Pair creation of bosons on a bow tie

The a are boson annihilation operators. Enclose the lowest eigenvalue E₀ of
  (a) H = 6a₁†a₁ + 6a₂†a₂ + 12a₃†a₃ + 6a₄†a₄ + 6a₅†a₅ + (4a₁a₂ + a₁a₃ + a₂a₃ + a₃a₄ + a₃a₅ + 4a₄a₅ + h.c.)
  (b) H = 11a₁†a₁ + 11a₂†a₂ + 11a₃†a₃ + 11a₄†a₄ + 11a₅†a₅ + (2a₁a₂ + 2a₁a₃ + 2a₂a₃ + 2a₃a₄ + 2a₃a₅ + 2a₄a₅ + h.c.)
  (c) H = 8a₁†a₁ + 10a₂†a₂ + 10a₃†a₃ + 8a₄†a₄ + 8a₅†a₅ + (2a₁a₂ + a₁a₃ + 2a₂a₃ + 2a₃a₄ + 2a₃a₅ + 2a₄a₅ + h.c.)

Bounds are rounded outwards (lower ones down, upper ones up). Percentages come from the rounded numbers as printed.

(a) Write |A|² for A†A, and share each pair term between the squares of its two sites:
  |10a₁ + 4a₂† + a₃†|² = 17 + 100a₁†a₁ + 16a₂†a₂ + a₃†a₃ + (40a₁a₂ + 10a₁a₃ + 4a₃†a₂ + h.c.)
  |4a₁† + 10a₂ + a₃†|² = 17 + 16a₁†a₁ + 100a₂†a₂ + a₃†a₃ + (40a₁a₂ + 4a₃†a₁ + 10a₂a₃ + h.c.)
  |a₁† + a₂† + 20a₃ + a₄† + a₅†|² = 4 + a₁†a₁ + a₂†a₂ + 400a₃†a₃ + a₄†a₄ + a₅†a₅ + (a₂†a₁ + 20a₁a₃ + a₄†a₁ + a₅†a₁ + 20a₂a₃ + a₄†a₂ + a₅†a₂ + 20a₃a₄ + 20a₃a₅ + a₅†a₄ + h.c.)
  |a₃† + 10a₄ + 4a₅†|² = 17 + a₃†a₃ + 100a₄†a₄ + 16a₅†a₅ + (10a₃a₄ + 4a₅†a₃ + 40a₄a₅ + h.c.)
  |a₃† + 4a₄† + 10a₅|² = 17 + a₃†a₃ + 16a₄†a₄ + 100a₅†a₅ + (4a₄†a₃ + 10a₃a₅ + 40a₄a₅ + h.c.)
Subtracting these from H with weights 1/20, 1/20, 1/40, 1/20, 1/20 leaves R, where
  40R = −140 + 7a₁†a₁ + 7a₂†a₂ + 72a₃†a₃ + 7a₄†a₄ + 7a₅†a₅ − (a₂†a₁ + 8a₃†a₁ + a₄†a₁ + a₅†a₁ + 8a₃†a₂ + a₄†a₂ + a₅†a₂ + 8a₄†a₃ + 8a₅†a₃ + a₅†a₄ + h.c.).
The quadratic part of 40R is (1/7)|7a₁ − a₂ − 8a₃ − a₄ − a₅|² + (4/21)|6a₂ − 8a₃ − a₄ − a₅|² + (4/15)|−8a₃ + 5a₄ − a₅|² + (32/5)|−2a₃ + a₅|² + 8|a₃|², so E₀ ≥ −7/2 = −3.5.

For an upper bound, take (15 − 4a₁†a₂† − a₁†a₃† − a₂†a₃† − a₃†a₄† − a₃†a₅† − 4a₄†a₅†)|0⟩. With amplitudes v₀ and vᵢⱼ, pair couplings g and frequencies ω, the energy is 2v₀Σ gᵢⱼvᵢⱼ + Σ (ωᵢ + ωⱼ)vᵢⱼ² over the squared norm. So ⟨H⟩ = [30·(−36) + 12·16 + 18 + 18 + 18 + 18 + 12·16]/261 = −208/87 ≤ −2.3908.

Hence −3.5 ≤ E₀ ≤ −2.3908, a gap of 46% of the trial energy's depth below the vacuum (at 0). Numerically (uncertified) E₀ ≈ −3.3493, so the upper bound has 86% of the slack.

(b) Take
  |10a₁ + a₂† + a₃†|² = 2 + 100a₁†a₁ + a₂†a₂ + a₃†a₃ + (10a₁a₂ + 10a₁a₃ + a₃†a₂ + h.c.)
  |a₁† + 10a₂ + a₃†|² = 2 + a₁†a₁ + 100a₂†a₂ + a₃†a₃ + (10a₁a₂ + a₃†a₁ + 10a₂a₃ + h.c.)
  |a₁† + a₂† + 10a₃ + a₄† + a₅†|² = 4 + a₁†a₁ + a₂†a₂ + 100a₃†a₃ + a₄†a₄ + a₅†a₅ + (a₂†a₁ + 10a₁a₃ + a₄†a₁ + a₅†a₁ + 10a₂a₃ + a₄†a₂ + a₅†a₂ + 10a₃a₄ + 10a₃a₅ + a₅†a₄ + h.c.)
  |a₃† + 10a₄ + a₅†|² = 2 + a₃†a₃ + 100a₄†a₄ + a₅†a₅ + (10a₃a₄ + a₅†a₃ + 10a₄a₅ + h.c.)
  |a₃† + a₄† + 10a₅|² = 2 + a₃†a₃ + a₄†a₄ + 100a₅†a₅ + (a₄†a₃ + 10a₃a₅ + 10a₄a₅ + h.c.)
Subtracting these from H with weights 1/10, 1/10, 1/10, 1/10, 1/10 leaves R, where
  10R = −12 + 8a₁†a₁ + 8a₂†a₂ + 6a₃†a₃ + 8a₄†a₄ + 8a₅†a₅ − (a₂†a₁ + a₃†a₁ + a₄†a₁ + a₅†a₁ + a₃†a₂ + a₄†a₂ + a₅†a₂ + a₄†a₃ + a₅†a₃ + a₅†a₄ + h.c.).
Its quadratic part is diagonally dominant, hence nonnegative, so E₀ ≥ −6/5 = −1.2.

For an upper bound, take (11 − a₁†a₂† − a₁†a₃† − a₂†a₃† − a₃†a₄† − a₃†a₅† − a₄†a₅†)|0⟩. So ⟨H⟩ = [22·(−12) + 22 + 22 + 22 + 22 + 22 + 22]/127 = −132/127 ≤ −1.0393.

Hence −1.2 ≤ E₀ ≤ −1.0393, a gap of 15% of the trial energy's depth below the vacuum (at 0). Numerically E₀ ≈ −1.1343, so the upper bound has 59% of the slack.

(c) Take
  |14a₁ + 2a₂† + a₃†|² = 5 + 196a₁†a₁ + 4a₂†a₂ + a₃†a₃ + (28a₁a₂ + 14a₁a₃ + 2a₃†a₂ + h.c.)
  |a₁† + 9a₂ + a₃†|² = 2 + a₁†a₁ + 81a₂†a₂ + a₃†a₃ + (9a₁a₂ + a₃†a₁ + 9a₂a₃ + h.c.)
  |a₁† + 2a₂† + 18a₃ + 2a₄† + 2a₅†|² = 13 + a₁†a₁ + 4a₂†a₂ + 324a₃†a₃ + 4a₄†a₄ + 4a₅†a₅ + (2a₂†a₁ + 18a₁a₃ + 2a₄†a₁ + 2a₅†a₁ + 36a₂a₃ + 4a₄†a₂ + 4a₅†a₂ + 36a₃a₄ + 36a₃a₅ + 4a₅†a₄ + h.c.)
  |a₃† + 7a₄ + a₅†|² = 2 + a₃†a₃ + 49a₄†a₄ + a₅†a₅ + (7a₃a₄ + a₅†a₃ + 7a₄a₅ + h.c.)
  |a₃† + a₄† + 7a₅|² = 2 + a₃†a₃ + a₄†a₄ + 49a₅†a₅ + (a₄†a₃ + 7a₃a₅ + 7a₄a₅ + h.c.)
Subtracting these from H with weights 1/28, 1/9, 1/36, 1/7, 1/7 leaves R, where
  252R = −336 + 217a₁†a₁ + 188a₂†a₂ + 143a₃†a₃ + 188a₄†a₄ + 188a₅†a₅ − (14a₂†a₁ + 28a₃†a₁ + 14a₄†a₁ + 14a₅†a₁ + 18a₃†a₂ + 28a₄†a₂ + 28a₅†a₂ + 36a₄†a₃ + 36a₅†a₃ + 28a₅†a₄ + h.c.).
Its quadratic part is diagonally dominant, hence nonnegative, so E₀ ≥ −4/3 ≥ −1.3334.

For an upper bound, take (16 − 2a₁†a₂† − a₁†a₃† − a₂†a₃† − 2a₃†a₄† − 2a₃†a₅† − 2a₄†a₅†)|0⟩. So ⟨H⟩ = [32·(−19) + 18·4 + 18 + 20 + 18·4 + 18·4 + 16·4]/274 = −145/137 ≤ −1.0583.

Hence −1.3334 ≤ E₀ ≤ −1.0583, a gap of 26% of the trial energy's depth below the vacuum (at 0). Numerically E₀ ≈ −1.2320, so the upper bound has 63% of the slack.